Confining the equilibrium size of ¹A₂u in two electrons on five charges 1/2 (centred square)

Two electrons move in the continuum around fixed point charges: X(2), X(3), X(4) and X(5) go round a square, at a distance R from X(1) at its centre. In atomic units Ĥ = h₁ + h₂ + 1/r₁₂ + C/R, with h = −∇²/2 − (1/2)/r_X(1) − (1/2)/r_X(2) − (1/2)/r_X(3) − (1/2)/r_X(4) − (1/2)/r_X(5). Here C/R is the centres' exact repulsion, so C is 4·(1/4)/1 + 4·(1/4)/1.414 + 2·(1/4)/2 ≈ 1.957. The point group is D4h, with X(1) at (0, 0, 0)R and X(2) at (1.00, 0, 0)R and the others placed by symmetry. E(R) is the lowest level in ¹A₂u (transforming like z). Where is its minimum, with the shape held fixed?

Bounds are rounded outwards (lower ones down, upper ones up), C is rounded down in the bound for small R, and each chord's constant term comes from its rounded slope. Gaps and percentages come from the printed numbers, and the gaps are rounded up.

At each size, h is replaced by certified lower bounds on its levels, and 1/r₁₂ by the smaller (Q r₁₂ Q)⁻¹ on a set Q of orbital pairs. That is Bazley's lower bound on E, and it also gives a ρ below the next level. A normalized ψ of K correlated Gaussians gives the upper bound λ, with residual r = (Ĥ − λ)ψ. For a shift c that makes Ĥ + c positive, (Ĥ − E)(Ĥ − ρ)/(Ĥ + c) ≥ 0. This weighted form of Temple's inequality puts E within the gap μ(ρ + c)/(ρ − λ) of λ, for a certified μ ≥ ⟨r|(Ĥ + c)⁻¹|r⟩, rounded up far enough to cover the rounding of λ. An uncertified scan with a small basis locates the well and guides the choice of sizes. At R = 3.3, where ρ = −0.275 and c = 1.417:

K | λ | weighted gap
8 | −0.2952 | 0.00242·1.142/0.0202 ≤ 0.1369
16 | −0.2961 | 0.000439·1.142/0.0211 ≤ 0.0238
32 | −0.29634 | 6.79×10⁻⁵·1.142/0.02134 ≤ 0.00364
64 | −0.296364 | 1.09×10⁻⁵·1.142/0.021364 ≤ 0.000583

The well's lowest upper bound is U = −0.296364, at R = 3.3. Other sizes, each with its own c, can do with fewer Gaussians where they lie well above that:

R | Bazley | ρ | K | λ | weighted gap | best lower bound L | seconds
1.3 | −0.0678 | 0.024 | 8 | −0.0611 | 0.00320·2.459/0.0851 ≤ 0.0925 | −0.0678 | 21
2.5 | −0.2861 | −0.253 | 64 | −0.283187 | 1.11×10⁻⁵·1.355/0.030187 ≤ 0.000499 | −0.283686 | 71
3.05 | −0.2982 | −0.272 | 64 | −0.295461 | 1.05×10⁻⁵·1.197/0.023461 ≤ 0.000536 | −0.295997 | 64
3.3 | −0.2987 | −0.275 | 64 | −0.296364 | 1.09×10⁻⁵·1.142/0.021364 ≤ 0.000583 | −0.296947 | 66
3.6 | −0.2974 | −0.278 | 64 | −0.295321 | 1.08×10⁻⁵·1.089/0.017321 ≤ 0.000680 | −0.296001 | 72
4.4 | −0.2892 | −0.290 | 32 | −0.2866 | no bound | −0.2892 | 23
7 | −0.2740 | −0.275 | 32 | −0.249 | no bound | −0.2740 | 24
9 | −0.2466 | −0.247 | 32 | −0.227 | no bound | −0.2466 | 24
19 | −0.3073 | −0.308 | 32 | −0.185 | no bound | −0.3073 | 36

Scaling lengths by R turns R²Ĥ into a kinetic energy plus R times a fixed potential, so R²E is concave and lies above its chords. Between sizes a and b, R²(E − U) is therefore at least its own chord less |U|(R − a)(b − R). Give each size with L > U the reach w = R√((L − U)/|U|), rounded down. By Cauchy–Schwarz, E stays above U between two sizes whose reaches add up to more than the step between them:

R | L − U | w | w + next w, against the step
1.3 | 0.228564 | 1.14 | 1.657 > 1.2
2.5 | 0.012678 | 0.517 | 0.624 > 0.55
3.05 | 0.000367 | 0.107 | —
3.3 | −0.000583 | no reach | —
3.6 | 0.000363 | 0.125 | 0.809 > 0.8
4.4 | 0.007164 | 0.684 | 2.604 > 2.6
7 | 0.022364 | 1.92 | 5.6 > 2
9 | 0.049764 | 3.68 | —
19 | −0.010936 | no reach | —

For small R, uniting the centres and dropping the electrons' repulsion (1s², charge 5/2) gives E ≥ −6.25 + 1.9571/R, which is at least 0.27 up to R = 0.3. Its reach there is 0.414, and 1.554 > 1 joins it to R = 1.3. Over R ≤ 9, then, E is lowest between R = 3.05 and 3.6 (±8.3%), which proves a local minimum. The chords there, rounded down to R²E ≥ 3.105425 − 1.920963R and 3.392871 − 2.008068R, keep E above −0.29707 and −0.29712, so that minimum is in [−0.29712, −0.296364]. Reaching R = 9 from there costs at least 0.049764. The minimum is between 0.046364 and 0.04712 below separated centres with one 1s electron on a charge 1/2 and one 1s electron on another charge 1/2 (−1/8 − 1/8 = −0.25), a depth known to ±0.81%. Other ways of breaking up, or of changing shape, may lie lower. Bazley's bounds alone first exceed U at R = 2.5 and 4.4, going outwards.